Three proposed lower bounds for one electron and charges 3/4 and 1/4 at R = 3.3

In atomic units and in the continuum, h = −∇²/2 − 3/(4r₁) − 1/(4r₂), with the centres fixed 3.3 apart. E is its lowest level.
Test these claims.
(a) Each centre binds the electron by at most its own 1s energy, so E ≥ −9/32 − 1/32.
(b) Give the centres 1/2 and 1/2 of the kinetic energy: E ≥ −(9/32)/(1/2) − (1/32)/(1/2).
(c) The first atom has at least −9/32, and by Newton's theorem its cloud feels at most (1/4)/3.3 from the other centre, so E ≥ −9/32 − (1/4)/3.3.

Final and intermediate bounds are rounded outwards (lower ones down, upper ones up), with their coefficients and those of P rounded in the safe direction. Gaps come from the printed bounds.

1. A bound that holds. Put ξ = (r₁ + r₂)/3.3, η = (r₂ − r₁)/3.3, x = (1 − η)/2 and ψ = (ξ + c)^σ·e^(βη − pξ)P(x), with σ = 3.3/(2p) − 1. Then hψ/ψ + 2p²/3.3² = (GP/P − f)/(2r₁r₂), where y = 1/(ξ + c),
f = σ[2pc + σ + 1 − 2(p(c² − 1) + cσ)y + (σ − 1)(c² − 1)y²] and GP = x(1 − x)(4(p² − β²)P + 4βP′ − P″) + (1 − 2x)((2β − 1.65)P − P′).
By Barta's inequality, P > 0 and GP ≥ P·max f prove that h is at least −2p²/R², with R the distance between the centres. P comes from the power series, and a polynomial is nonnegative on [0, 1] if its coefficients' running sums are.
At p = 1.4, σ = 3.3/2.8 − 1 ≈ 0.17857, and c = 0.9 gives f ≤ 0.661 + 0.038y + 0.028y² ≤ 0.689 for 0 < y ≤ 1/1.9.
With β = 0.7, P = 1 − 0.939x + 0.6886x² − 0.2112x³ + 0.1217x⁴ has GP − 0.689P = 0.000121x + 0.0003446x² + 0.0010648x³ + 0.0604197x⁴ + 0.655262x⁵ − 0.715596x⁶, with running sums 0, 0.000121, 0.0004656, 0.0015304, 0.0619501, 0.7172121, 0.0016161.
So E ≥ −2·1.4²/3.3² = −392/1089 ≥ −0.3600.

2. A trial state. Take e^(−1.33ξ)Y with Y = 1 + η + 0.7η² + 0.3η³. The volume element is (ξ² − η²)dξ dη. So for charges Z₁ and Z₂ and a decay rate w in ξ, ⟨h⟩ = 2⟨w²(ξ² − 1) + (1 − η²)Y′²/Y² − R(Z₁ + Z₂)ξ − R(Z₁ − Z₂)η⟩/(R²⟨ξ² − η²⟩), with separate averages over ξ and η. The weight e^(−2.66ξ) on ξ > 1 gives ⟨ξ⟩ = 183/133 and ⟨ξ²⟩ = 35989/17689. Also
Y² = 1 + 2η + 2.4η² + 2η³ + 1.09η⁴ + 0.42η⁵ + 0.09η⁶ and (1 − η²)Y′² = 1 + 2.8η + 2.76η² − 0.28η³ − 2.95η⁴ − 2.52η⁵ − 0.81η⁶.
The weight Y² has mean 1777/875 on |η| < 1, and gives ⟨η⟩ = 5915/10662, ⟨η²⟩ = 2570/5331 and ⟨(1 − η²)Y′²/Y²⟩ = 2125/3554. So
⟨h⟩ ≈ 2(1.33²·1.0345 + 0.59792 − 3.3·1.3759 − 1.65·0.55477)/(3.3²(2.0345 − 0.48209)), and ⟨h⟩ ≤ −0.3582.

3. The claims.
(a) comes to −0.3125, and is false: the trial state lies at least 0.0457 below it. Each 1s energy uses the whole kinetic energy, and h has it only once.
(b) comes to −0.625, and is sound. The best share for the first is 3/4, which gives −1/2.
(c) comes to −0.3571 (rounded down), and is false: the trial state lies at least 0.0011 below it. Newton's theorem needs a spherical cloud, and the electron can move towards the other centre.

Result: −0.3600 ≤ E ≤ −0.3582. Relative to the trial state's total binding, 0.3582, the gaps are 0.50% (local energy) and 74.5% (claim (b)).